Flux 0 or π in the Hubbard model on a chain with triangles, 7-rings and four sites per cell

Spin-½ electrons move on an infinite one-dimensional lattice with sites A, B, C and D in each cell. Each cell's bonds, with the far end's cell offset in brackets, are of five types:
  α: A–B
  β: A–D
  γ: C–D, C–D(1)
  δ: B–B(1)
  ζ: C–C(1)
Coordination numbers are 2 for A, 3 for B and D, and 4 for C.

  H = −Σ_bonds t T_ij + Σ_sites U d_i,

with T_ij = Σ_σ (c†_iσ c_jσ + h.c.), n_i = n_i↑ + n_i↓ and d_i = n_i↑ n_i↓. Here t = 1 and U = 4. In a second model t has the opposite sign on C–D, in every cell. Which has the lower ground-state energy per site e, at n = 1/4, 1/2, 1, 5/4 and 3/2 electrons per site?

Bounds are rounded outwards (lower ones down, upper ones up). Gaps come from the printed numbers.

Only the product of signs around a ring matters. The mean diagonal element of the k-th power of the matrix −t_ij sums closed walks of k steps. For k = 2 to 5 it is 3, −1.5, 16 and −20 in the first model, and 3, 1.5, 16 and 20 in the second, so rings of three sites tell them apart.

Lower bounds come from Anderson's argument. In a symmetry-averaged state equivalent terms have equal means, so one cell of H − μ Σ n_i has the same mean as any cluster operator h with the same total coefficient for each type of term. That mean is at least the lowest level of h over all particle numbers, or the sum of these if several clusters share h. In the second model the symmetries may change signs of c, so within a type a hopping on a reversed bond counts with a minus sign. The coefficients are optimized on the sites C0 A1 C1 D1 (I) and B0 A1 B1 B2 (II), and then on B0 C0 A1 B1 C1 D1 B2, there with T_ij and S_i·S_j allowed on further pairs (S_i the spin at i), in 1 s a point. Sites are named by position, so B1 is site B of cell 1. Upper bounds are from matrix-product states of bond dimension up to 56. The gap between the two is given relative to the energy that the upper bound gains over uncorrelated sites, filled at random so as to minimize just the on-site terms.

For the first model at n = 1, with sites numbered from 1 as listed, the coefficients on four sites, at μ = 1.71, round to
  h on I = −T_24 − 2(T_14 + T_34)/2 − T_13 + 2.19 d_2 + 4(d_1 + d_3)/2 + 4 d_4 − 0.45 n_2 − 1.71(n_1 + n_3)/2 − 1.71 n_4.
  h on II = −T_23 − (T_13 + T_34)/2 + 1.81 d_2 + 4 d_3 − 1.26 n_2 − 1.71 n_3.
With 0, 1, 2, … electrons the lowest levels are about 0.00, −3.37, −5.97, −6.630, −6.630, −5.43, −3.38, −1.02, 2.45 on I; 0.00, −2.63, −4.27, −4.378, −4.378, −4.378, −4.354, −3.02, −0.13 on II. The proved minima give e ≥ [−6.6299 − 4.3784 + 1.71 × 4]/4 ≥ −1.043.

For the second, the coefficients on four sites, at μ = 2.29, round to
  h on I = −T_24 − T_14 + T_34 − T_13 + 2.19 d_2 + 2 d_1 + 2 d_3 + 4 d_4 − 1.73 n_2 − 1.14 n_1 − 1.15 n_3 − 2.29 n_4.
  h on II = −T_23 − (T_13 + T_34)/2 + 1.81 d_2 + 4 d_3 − 0.56 n_2 − 2.29 n_3.
The levels are about 0.00, −3.47, −5.82, −7.88, −9.071, −9.068, −8.41, −5.80, −2.43 on I; 0.00, −2.89, −4.231, −4.257, −4.257, −4.257, −4.15, −2.52, 0.11 on II. The proved minima give e ≥ [−9.0707 − 4.2575 + 2.29 × 4]/4 ≥ −1.043.

The table's other lower bounds, including all those on 7 sites, come from separate certificates that are not shown. Unless stated otherwise, what follows uses the better lower bound in each row.
n | model | lower bound, 4 sites | lower bound, 7 sites | upper bound | uncorrelated sites | gap
1/4 | first | −0.781 | −0.770 | −0.654 | 0 | 18%
1/4 | second | −0.569 | −0.553 | −0.508 | 0 | 8.9%
1/2 | first | −1.357 | −1.277 | −0.985 | 0 | 30%
1/2 | second | −1.055 | −0.971 | −0.855 | 0 | 14%
1 | first | −1.043 | −0.930 | −0.713 | 0 | 30%
1 | second | −1.043 | −0.930 | −0.713 | 0 | 30%
5/4 | first | −0.194 | −0.092 | 0.050 | 1.000 | 15%
5/4 | second | −0.370 | −0.316 | −0.061 | 1.000 | 24%
3/2 | first | 0.945 | 1.029 | 1.145 | 2.000 | 14%
3/2 | second | 0.643 | 0.723 | 1.014 | 2.000 | 30%

The second energy minus the first lies, at
  n = 1/4: between −0.553 + 0.654 = 0.101 and −0.508 + 0.770 = 0.262, so the first model is lower.
  n = 1/2: between −0.971 + 0.985 = 0.014 and −0.855 + 1.277 = 0.422, so the first model is lower.
  n = 1: between −0.930 + 0.713 = −0.217 and −0.713 + 0.930 = 0.217, so these bounds do not decide. The energies are in fact equal: up to signs of c the second model reverses every t, and so does particle–hole conjugation.
  n = 5/4: between −0.316 − 0.050 = −0.366 and −0.061 + 0.092 = 0.031, so these bounds do not decide. The trial energies differ by −0.111.
  n = 3/2: between 0.723 − 1.145 = −0.422 and 1.014 − 1.029 = −0.015, so the second model is lower.
The 4-site bounds already decide n = 1/4. By continuity the two energies cross between n = 1/2 and 3/2.